The one-dimensional soft-Coulomb model of He–H–H

Four electrons on a continuous line repel by w(r) = 1/√(r² + 0.5625), in atomic units. Fixed nuclei of charges 2, 1 and 1 at x = −3.25, 0.75 and 3.25 attract each with v(x) = −2/√((x + 3.25)² + 0.5625) − 1/√((x − 0.75)² + 0.5625) − 1/√((x − 3.25)² + 0.5625). E is the lowest singlet, and E′ the lowest triplet. Nuclear repulsion is not included.

Bounds, including those on v, orbital energies and Onsager's cost, are rounded outwards (lower ones down, upper ones up). Gaps and the percentage recovered come from the printed numbers.

Cutting the line at ±13 with Neumann conditions can only lower E, and v ≥ −0.339 outside. With one, two, three or four electrons out there, their repulsion dropped and the rest bounded as below, the energy is at least −5.090 − 0.339 = −5.429, −3.911 − 2 × 0.339 = −4.589, −2.315 − 3 × 0.339 = −3.332 or −4 × 0.339 = −1.356. So a lower bound for |x| < 13 holds on the whole line, up to −5.429.

At the nuclei, v(−3.25) = −8/3 − 1/√16.5625 − 1/√42.8125 = −3.065, v(0.75) = −2/√16.5625 − 4/3 − 1/√6.8125 = −2.208 and v(3.25) = −2/√42.8125 − 1/√6.8125 − 4/3 = −2.022. Inside the cuts, orbitals 1 to 6 have energies of at least −2.315, −1.826, −1.506, −1.286, −0.936, −0.710. Dropping w gives E ≥ −2 × 2.315 − 2 × 1.826 = −8.282.

Onsager: w is positive definite, so the four electrons with countercharges 1.5, 0.9 and 0.8 at −3.25, 0.75 and 3.25 have energy ≥ 0, self-terms included. In place of their repulsion, v becomes −0.5/√((x + 3.25)² + 0.5625) − 0.1/√((x − 0.75)² + 0.5625) − 0.2/√((x − 3.25)² + 0.5625), at a cost of ½(4 + 1.5² + 0.9² + 0.8²)w(0) + 0.72w(2.5) + 1.35w(4) + 1.2w(6.5) ≤ 5.925. The new levels inside the cuts give E ≥ −2 × 0.430 − 2 × 0.257 − 5.925 = −7.299, recovering 40% of w's effect (about 2.48).

A preliminary trial state gives E ≤ −5.79. Bazley's inequality w ≥ P[P(w + c)⁻¹P]⁻¹P − c holds for any projection P and shift c > 0. If P keeps the orbital products with energy under the cutoff −5.79 + 6c, all others stay at or above −5.79, and a finite matrix gives the bound. Projected singly, the pairs in the orbitals (1,1,2,2), even or odd under exchange, would trade means for harmonic means:
pair | number | ⟨w⟩ | 1/⟨1/(w + 0.02)⟩ − 0.02
(1,1) even | 1 | 0.964 | 0.855
(1,2) odd | 3 | 0.261 − 0.008 ≈ 0.253 | 0.226
(1,2) even | 1 | 0.261 + 0.008 ≈ 0.269 | 0.229
(2,2) even | 1 | 0.765 | 0.592
First order is about −8.282 + 0.964 + 3 × 0.253 + 0.269 + 0.765 ≈ −5.525. The cutoff −5.67 keeps 120 singlets and gives −5.840. The best trial state's main configurations in the first eight orbitals have these uncertified weights.
orbitals | energy | in that matrix's lowest state | in the best trial state
(1,1,2,2) | −2 × 2.315 − 2 × 1.826 = −8.282 | 0.6416 | 0.6318
(1,1,2,3) | −2 × 2.315 − 1.826 − 1.506 = −7.962 | 0.2146 | 0.2114
(1,1,2,4) | −2 × 2.315 − 1.826 − 1.286 = −7.742 | 0.0427 | 0.0426
(1,1,2,5) | −2 × 2.315 − 1.826 − 0.936 = −7.392 | 0.0214 | 0.0211
(1,1,3,3) | −2 × 2.315 − 2 × 1.506 = −7.642 | 0.0176 | 0.0183
(1,1,3,4) | −2 × 2.315 − 1.506 − 1.286 = −7.422 | 0.0143 | 0.0151
(1,1,2,6) | −2 × 2.315 − 1.826 − 0.710 = −7.166 | 0.0127 | 0.0129
all others | – | 0.0351 | 0.0468

Rayleigh–Ritz with walls at ±13 gives upper bounds, and gaps are relative to w's effect, 2.48.
c | cutoff | Neumann states | lower | upper | gap | time
0.02 | −5.67 | 120 | −5.840 | −5.795 | 1.8% | 80 ms
0.15 | −4.89 | 329 | −5.823 | −5.800 | 0.93% | 0.16 s
0.3 | −3.99 | 854 | −5.814 | −5.803 | 0.44% | 0.59 s
With fewer states, Neumann cuts at ±5 give −5.952 inside but only −6.641 outside, and walls there give −5.635. Neumann cuts at ±8 give −5.819 inside and −5.706 outside, and walls there give −5.801. Altogether −5.814 ≤ E ≤ −5.803.

The same method encloses the other state.
state | bound without w (inside the cuts) | main orbitals and weight | lower | upper | minus E
lowest triplet | −7.962 | (1,1,2,3), 73% | −5.703 | −5.690 | [0.100, 0.124]

Moving the three nuclei gives:
spacings | nuclear repulsion | that plus E | E′ − E (≥ 0 by Lieb–Mattis)
3, 1.5 | w(1.5) + 2w(3) + 2w(4.5) = 1.6814 | [−4.716, −4.703] | [0.317, 0.348]
3.5, 2 | w(2) + 2w(3.5) + 2w(5.5) = 1.3872 | [−4.684, −4.666] | [0.189, 0.225]
4, 2.5 | w(2.5) + 2w(4) + 2w(6.5) = 1.1802 | [−4.634, −4.622] | [0.100, 0.124]
4.5, 3 | w(3) + 2w(4.5) + 2w(7.5) = 1.0271 | [−4.607, −4.589] | [0.036, 0.072]
5.5, 4 | w(4) + 2w(5.5) + 2w(9.5) = 0.8159 | [−4.584, −4.565] | [0, 0.030]
The total rises at each step outwards.